Three different atoms in a one-dimensional trap

Atoms A, B and C of masses 6, 1 and 3 move on a continuous line, each in a harmonic trap with ħ = ω = 1. Pairs repel by gδ(x − x′), with g(AB) = 10, g(AC) = 3 and g(BC) = 3. E is the lowest level of even parity of the internal motion, without the centre of mass's ½.

Bounds are rounded outwards (lower ones down, upper ones up). Gaps come from the printed numbers.

In mass-scaled coordinates this is a plane oscillator, where a pair of reduced mass μ makes a δ line of strength γ = g√μ: 10√(6/7) = 9.2582 for AB, 3√2 = 4.2426 for AC and 3√(3/4) = 2.5981 for BC. Each ordering fills a wedge of angle φ, with cos²φ = (6/7) × 2/6² = 1/21 (77.40°) for BAC, cos²φ = (6/7) × (3/4)/1² = 9/14 (36.70°) for ABC and cos²φ = 2 × (3/4)/3² = 1/6 (65.91°) for ACB. Free levels are 1, 3, 3, 3, 5, 5, 5, 5, …, and hard cores on all three pairs give 1 + 180°/77.40° in BAC, so 1 ≤ E ≤ 3.326.

In the free state with (0, 0) quanta along and across AB, √π V = 9.2582 + 4.2426 + 2.5981 ≈ 16.099, so first order estimates 1 + 16.099/√π = 10.083, beyond even the hard-core value.

Weinstein weakens each line by letting it act on only n Hermite modes. With G their free resolvent, each negative eigenvalue of 1/γ + G(ε) is a level lifted above ε. Take ε = 2.36 and the mode exp(−x²/2), which leaves 1.86 for the motion across. On one line G = Γ(−0.68)/2Γ(−0.18) = 0.3239. Between lines √π G = Σⱼ C(2j, j) 4⁻ʲ cos²ʲφ/(2j + 1 − ε):
AB and AC: −1/1.36 + (1/42)/0.64 + (1/1176)/2.64 + 3.37×10⁻⁵/4.64 + 1.41×10⁻⁶/6.64 + …, so the whole series gives G = −0.3937
AB and BC: −1/1.36 + (9/28)/0.64 + (243/1568)/2.64 + 0.0830/4.64 + 0.0467/6.64 + …, so G = −0.0808
AC and BC: −1/1.36 + (1/12)/0.64 + (1/96)/2.64 + (5/3456)/4.64 + 0.000211/6.64 + …, so G = −0.3390.
On AB, AC and BC, 1/γ + G = [[0.1080 + 0.3239, −0.3937, −0.0808], [−0.3937, 0.2357 + 0.3239, −0.3390], [−0.0808, −0.3390, 0.3849 + 0.3239]], with eigenvalues −0.019, 0.664 and 1.06. Of one free level under 2.36, none can stay, so E ≥ 2.36. At 2.41, [[0.486, −0.377, −0.041], [−0.377, 0.614, −0.318], [−0.041, −0.318, 0.763]] lifts zero of one, too few.

Rayleigh–Ritz with polynomials in each wedge's polar coordinates gives upper bounds. Gaps are relative to the shift from 1, about 2.00.
n | trial functions | lower | upper | gap | time
1 | 7 | 2.36 | 3.33 | 49% | 70 ms
2 | 19 | 2.960 | 3.010 | 2.5% | 80 ms
4 | 61 | 2.9986 | 3.0039 | 0.27% | 0.11 s
8 | 127 | 3.0027 | 3.0039 | 0.060% | 0.16 s
16 | 271 | 3.00354 | 3.00382 | 0.014% | 0.40 s
32 | 433 | 3.003735 | 3.003815 | 0.0040% | 0.90 s
So 3.003735 ≤ E ≤ 3.003815. Eight modes give 2.274 without AB (whose trial ⟨V⟩ is 0.071), 2.109 without AC (whose trial ⟨V⟩ is 0.235) and 2.549 without BC (whose trial ⟨V⟩ is 0.075).

The same methods enclose the other low levels of this symmetry.
level | free | bounds (lower at n = 8) | all cores hard
second | 3 | [3.386222, 3.386275] | 1 + 180°/65.91° ≈ 3.731 in ACB
third | 3 | [4.8954, 4.8988] | 3 + 180°/77.40° ≈ 5.326 in BAC
fourth | 3 | [4.96589, 4.96666] | 1 + 360°/77.40° ≈ 5.651 in BAC
fifth | 5 | [5.353225, 5.353313] | 3 + 180°/65.91° ≈ 5.731 in ACB
sixth | 5 | [5.472303, 5.472357] | 1 + 180°/36.70° ≈ 5.905 in ABC

Scaling all couplings:
g(AB), g(AC), g(BC) | lower at n = 16 | upper
1, 0.3, 0.3 | 1.681826 | 1.681922
5, 1.5, 1.5 | 2.66022 | 2.66064
20, 6, 6 | 3.18666 | 3.18680
100, 30, 30 | 3.301598 | 3.301647